Electron capture from Li²⁺ (n = 2) into Na¹⁰⁺ (n = 6)

An electron in ℝ³ has H = −½Δ − 11/r_A − 3/r_B in atomic units, with A and B fixed R apart. In ξ = (r_A+r_B)/R and η = (r_B−r_A)/R, the level 7iσ of NaLi¹³⁺ has axial angular momentum m = 0, no node in ξ and 6 nodes in η, and 8kσ has one more in η (the names are those of the united atom). How close do their energies E come for 10 ≤ R ≤ 17?

Bounds are rounded outwards (lower ones down, upper ones up). Percentages and the tables' bounds on the gap come from the printed numbers.

A's n = 6 parabolic state with n₁ = 0, n₂ = 5 has E ≈ −121/72 − 3/R − 135/(11R²) − 6210/(121R³), and B's n = 2 state with n₂ = 1 has E ≈ −9/8 − 11/R − 11/R² − 22/(3R³). To order 1/R these uncertified curves meet at 8/(5/9) = 14.4, and with all their terms at 13.8. Their combinations have 5 + 1 = 6 or 7 nodes in η.

With E = −2p²/R², 2r_Ar_B(H−E) is the sum of X = −∂(ξ²−1)∂ + p²(ξ²−1) − 14Rξ on ξ > 1 and Y = −∂(1−η²)∂ + p²(1−η²) − 8Rη on |η| < 1. Both levels use X's lowest eigenvalue α, with Y's seventh or eighth β. Those never coincide, so 7iσ and 8kσ can't cross. As α + β grows with p and vanishes at a level, the level is above a trial energy exactly when α + β > 0 there. On Laguerre and Legendre series, X and Y are diagonal plus a sum of squares. Dropping the squares beyond a cut gives exact floors under α and β, and zeroing the coefficients beyond it gives ceilings.
At R = 13.65 and p = 13.65, 7iσ has α ≤ −170.61 and β ≤ 170.54, so α + β ≤ −0.07, and 8kσ has α ≥ −170.62 and β ≥ 170.77, so α + β ≥ 0.15. In Y, 186.3(1−η²) − 109.2η crests at η = −0.29 with the value 202.3, 31.8 above 7iσ's β ≈ 170.5, so the electron has to tunnel from B to A.

At 13.65, cuts at N Laguerre and L Legendre terms give:
N | L | 7iσ | 8kσ | apart by at least | time
2 | 15 | [−3.01, −1.99] | [−2.81, −1.86] | overlap | 10 ms
2 | 17 | [−2.11, −1.99] | [−2.03, −1.95] | overlap | 9 ms
2 | 19 | [−2.035, −1.999] | [−2.022, −1.992] | overlap | 10 ms
3 | 21 | [−2.0026, −2.0013] | [−1.9974, −1.9964] | 0.0039 | 10 ms
3 | 24 | [−2.00159, −2.00150] | [−1.99672, −1.99662] | 0.00478 | 10 ms
4 | 24 | [−2.00152, −2.00150] | [−1.99664, −1.99663] | 0.00486 | 10 ms

From 10 to 17 the two trade places. The last column has each one's probability (uncertified) of being on B's side of the crest in Y's potential.
R | 7iσ | 8kσ | gap ≤ | on B
10 | [−2.38, −2.37] | [−2.19, −2.18] | 0.20 | 0.88, 0.15
13.3 | [−2.026, −2.025] | [−2.012, −2.011] | 0.015 | 0.93, 0.07
13.55 | [−2.0075, −2.0074] | [−2.0014, −2.0013] | 0.0062 | 0.74, 0.26
13.65 | [−2.001508, −2.001507] | [−1.996632, −1.996631] | 0.00488 | 0.44, 0.56
13.8 | [−1.9949, −1.9948] | [−1.9877, −1.9876] | 0.0073 | 0.09, 0.91
14 | [−1.988, −1.987] | [−1.975, −1.974] | 0.014 | 0.02, 0.98
17 | [−1.92, −1.91] | [−1.82, −1.81] | 0.11 | <0.01, >0.99

A table says nothing between its rows, but the product RE falls as R grows, by the virial theorem. So on a stretch [x, y] the gap is at least (y × 8kσ's floor at y − x × 7iσ's ceiling at x)/y. For instance,
on [16.18, 17], (16.18×1.93 − 17×1.814)/17 ≥ 0.0229;
on [15.56, 16.18], (15.56×1.944 − 16.18×1.852)/16.18 ≥ 0.0175;
on [15.1, 15.56], (15.1×1.955 − 15.56×1.883)/15.56 ≥ 0.0142;
on [13.658, 13.674], (13.658×2.001 − 13.674×1.9954)/13.674 ≥ 0.00325;
on [13.643, 13.658], (13.643×2.0018 − 13.658×1.9963)/13.658 ≥ 0.00330;
on [13.627, 13.643], (13.627×2.0027 − 13.643×1.997)/13.643 ≥ 0.00335;
on [10.55, 11.42], (10.55×2.298 − 11.42×2.1)/11.42 ≥ 0.0229;
on [10, 10.55], (10×2.37 − 10.55×2.16)/10.55 ≥ 0.0864.
38 stretches prove a gap of at least 0.00300, 70 stretches (1.1 s) prove 0.00450, and 137 stretches (2.2 s) prove 0.00480. So the least gap is in [0.00480, 0.00488], which fixes it to 1.7%; its top end is 0.43% of Li²⁺'s n = 2 binding energy.

The slopes of the two series differ by 8/R² − 2.55/R³ − 132/R⁴ = 0.0379 at R = 13.7. With that, Landau–Zener theory (no bound) gives even odds of capture in one passage at the radial speed π(0.00488)²/(2 ln 2 × 0.0379) = 0.0014.